Stability against breakup of charges (−1, +4, −1, −1) of masses (2, 1, 1, 1) in a plane

Four point charges move in a continuous plane, with H = Σ pᵢ²/2mᵢ + Σᵢ<ⱼ qᵢqⱼ/rᵢⱼ and ħ = 1. Particles 1 to 4 have charges −1, +4, −1, −1 and masses 2, 1, 1, 1. E is the bottom of the spectrum, at zero total momentum, with identical particles symmetric in space. Labels such as 12 name groups of particles. Is there a bound state, and by how much?

All bounds are rounded outwards (lower ones down, upper ones up). Percentages come from the printed numbers and, except the first trial function's, are rounded down.

By the HVZ theorem the continuum starts at the lowest breakup into two fragments. A trial energy proves binding only against lower bounds on those. A fragment with no attraction counts as 0, and a pair with attraction −g/r and ν = 1/mᵢ + 1/mⱼ has −2g²/ν. Triples are bounded below by a verified local energy (Barta) or by their pairs. Upper bounds come from Gaussians or from their own breakups. Rounded outwards:
12: g = 4, ν = 1.5, energy [−21.334, −21.333]
23, 24: g = 4, ν = 2, energy −16
123, 124: [−33.893, −33.799], at least 58% below its pair 12
234: [−28.540, −28.451], at least 77% below its pair 23

The breakups, up to symmetry, are:
fragments | their charges | energy
123 + 4 | +2, −1 | [−33.893, −33.799]
234 + 1 | +2, −1 | [−28.540, −28.451]
12 + 34 | +3, −2 | [−21.334, −21.333]
13 + 24 | −2, +3 | −16
134 + 2 | −3, +4 | 0
The lowest is 123 + 4. If the lowest breakup has oppositely charged fragments, their 1/r tail binds them. Here every breakup is of that type. So the system is bound whatever a trial function gives.

A first trial function is exp(−Σ aᵢⱼrᵢⱼ²), with a₁₂ = 9.6, a₂₃ = a₂₄ = 3.6 and the rest zero. Its kinetic energy is Σaν ≈ (9.6 × 1.5 + 2 × 3.6 × 2) ≈ 28.8. Each ⟨1/r⟩ is √(2π/Ω), where Ω is the pair's resistance in a network of conductances aᵢⱼ: Ω₁₂ = 0.1042, Ω₁₃ = Ω₁₄ = 0.3819, Ω₂₃ = Ω₂₄ = 0.2778, Ω₃₄ = 0.5556. The potential energy is −4 × 7.765 + 2 × 4.056 − 8 × 4.756 + 3.363 ≈ −57.6. The total, about −28.8, is 15% short of −33.893.

Sums of such Gaussians, symmetrized and with every aᵢⱼ locally optimized as a random search adds terms, under a growing cap on their widths, give in ball arithmetic the upper bounds U. Margins are relative, and rounded down.
Gaussians | U | margin below −33.893 | below −33.799 (no proof) | seconds
1 | −33.4 | −1.46% | −1.19% | 0.02
3 | −39.8 | 17.4% | 17.7% | 0.1
8 | −41.6 | 22.7% | 23.0% | 0.3
20 | −42.043 | 24.0% | 24.3% | 0.8
60 | −42.107 | 24.2% | 24.5% | 2.3
200 | −42.111 | 24.2% | 24.5% | 9.1

U first passes −33.893 with three Gaussians. The system is bound, by at least 8.21. A separate splitting of H into triples gives E ≥ −43.21, so the binding energy is at most 9.42.

In the last trial state (⟨1/r⟩ is rounded so as to raise the energy, and ⟨r⟩ is uncertified):
pairs | qᵢqⱼ | ⟨1/r⟩ | ⟨r⟩ | ⟨r⟩ of the pair alone
12 | −4 | 10.400 | 0.193 | 0.188
13, 14 | +1 | 5.2610 | 0.322 | –
23, 24 | −4 | 7.1754 | 0.284 | 0.250
34 | +1 | 4.2606 | 0.393 | –